A lower bound from overlapping impurity models for carbazole in the Hubbard model

The molecule is C₁₂H₉N, with the SMILES c1ccc2c(c1)[nH]c1ccccc12. Its 13 heavy atoms, numbered in that order, have one π orbital each, and the 15 bonds are 1–2–3–4–5–6, 7–8–…–13, 1–6, 4–13, 5–7 and 8–13. The Hamiltonian is H = −t Σ hᵢⱼ + Σ εᵢnᵢ + U Σ nᵢ↑nᵢ↓, where hᵢⱼ = Σσ (c†ᵢσ cⱼσ + h.c.) hops along a bond. Here t = 1 and U = 2, so energies are in units of t. The site energy εᵢ is −2.5 on nitrogen 7, and 0 elsewhere.

We bound E₀, the lowest energy of this finite lattice model with 14 π electrons, by writing H as small impurity models plus free electrons.

Bounds are rounded outwards (lower ones down, upper ones up). Gaps and their percentages come from the printed numbers.

The Hückel levels are −3.313, −2.026, −1.891, −1.313, −1, −0.764, −0.705, 0.772, 1, 1.169, 1.317, 1.975 and 2.278, so 14 free electrons close a shell below a gap of 1.477. The best determinant found gives −14.198 and a matrix-product state of bond dimension 320 gives E₀ ≤ −14.959. The difference, 0.761, serves as the correlation energy.

Let P be the spin-summed density matrix of free electrons at a temperature τ, with the two-electron atom 7 raised by U/2. For τ = 0.5, the best of seven tried for single atoms, the chemical potential is 0.10 and the occupations, each rounded from its full value, are 1.99, 1.96 (×2), 1.89, 1.80, 1.67, 1.62, 0.41, 0.28, 0.19, 0.16, 0.04 and 0.03. In P, atom i is tied to just one other orbital, its bath fᵢ ∝ Σ Pᵢⱼcⱼ over j ≠ i. Since 2n↑n↓ = (n − 1)² + (n − 1), we take from H, for each atom, the two-orbital piece (nᵢ − 1)² − vΣσ(c†ᵢσfᵢσ + h.c.) + a(nᵢ − 1) + b(Σσ f†ᵢσfᵢσ − 1), with fᵢ normalized. What remains has no interaction, and the lowest energies of all the parts add up to a lower bound, although the fᵢ overlap. A piece's lowest energy is taken over all electron numbers. Below, fᵢ is row i of 100P, rounded and without its smallest entries, for the first of the equivalent atoms; v, a and b are tuned; and the slack is the piece's mean in the symmetry-averaged trial state less its bound.

atoms | fᵢ ∝ | v | a | b | energy ≥ | slack
1, 10 | 58c₆ + 57c₂ − 16c₄ − 5c₇ + 4c₈ + 3c₁₂ | 0.48 | −0.48 | −0.37 | −0.5845 | 0.048
2, 11 | 58c₃ + 57c₁ − 16c₅ − 6c₁₃ + 5c₇ | 0.61 | −0.38 | −0.27 | −0.8206 | 0.037
3, 12 | 58c₂ + 52c₄ − 17c₆ − 8c₁₂ − 6c₈ + 3c₁₀ | 0.46 | −0.45 | −0.35 | −0.5488 | 0.050
4, 13 | 52c₃ + 49c₅ + 45c₁₃ − 16c₁ − 12c₇ − 6c₁₁ − 4c₈ − 3c₉ | 0.55 | −0.51 | −0.46 | −0.7118 | 0.059
5, 8 | 53c₆ + 49c₄ + 40c₇ − 16c₂ − 13c₈ − 6c₁₂ − 5c₉ + 4c₁₀ − 4c₁₃ | 0.57 | −0.31 | −0.4 | −0.7463 | 0.050
6, 9 | 58c₁ + 53c₅ − 17c₃ − 9c₇ − 5c₈ + 3c₉ − 3c₁₃ | 0.54 | −0.46 | −0.37 | −0.6916 | 0.044
7 | 40c₅ + 40c₈ − 12c₄ − 12c₁₃ − 9c₆ − 9c₉ − 5c₁ + 5c₂ − 5c₁₀ + 5c₁₁ | 0.55 | −2.16 | −0.22 | −1.4144 | 0.009

The 13 pieces add up to at least −9.6216. H's one-body matrix less theirs has eigenvalues e = −0.7291, 0.1643, 0.2530, 0.6696, 0.6913, 0.6949, 0.6984, 0.6985, 0.7035, 0.8582, 1.0957, 1.6797 and 2.0220, and the remainder is Σ e(n − 1) over those orbitals, plus Σεᵢ + (U/2)(14 − 13) = −1.5. With 14 electrons Σ e(n − 1) is at least −4.616, so E₀ ≥ −1.5 − 4.616 − 9.6216 = −15.7376. The 13 pieces' slacks add up to 0.585, which is 75% of the 0.7786 between this and the upper bound. The pieces take so much hopping that the gap at the Fermi level shrinks from 1.477 to almost nothing in the remainder.

With P unrounded, τ sets how far the baths reach. A piece can also be a bond with its baths (orthogonalized to it and each other), any one-body terms and tuned shares of U. Each bound is found and verified in about 0.2 s for atoms and 0.9 s for bonds, and gaps are shares of the correlation energy.

τ | neighbours' share of Σ Pᵢⱼ², i ≠ j | E₀ ≥ from 13 atoms | gap | E₀ ≥ from 15 bonds | gap
0.1 | 86% | −15.896 | 123% | −15.333 | 49%
0.2 | 87% | −15.860 | 118% | −15.316 | 47%
0.3 | 89% | −15.788 | 109% | −15.280 | 42%
0.5 | 94% | −15.730 | 101% | −15.247 | 38%
0.7 | 97% | −15.803 | 111% | −15.238 | 37%
1 | 99% | −15.967 | 132% | −15.278 | 42%
2 | 99.8% | −16.237 | 168% | −15.413 | 60%

At τ = 0.7, the 21 connected triples with their baths (up to six orbitals, 50 s) give E₀ ≥ −15.080, a gap of 16%. Without baths, the bounds and gaps are −20.019 (665%) for atoms, −18.641 (484%) for bonds, −16.720 (231%) for triples and −15.741 (103%) for connected sets of four. At best, −15.080 ≤ E₀ ≤ −14.959.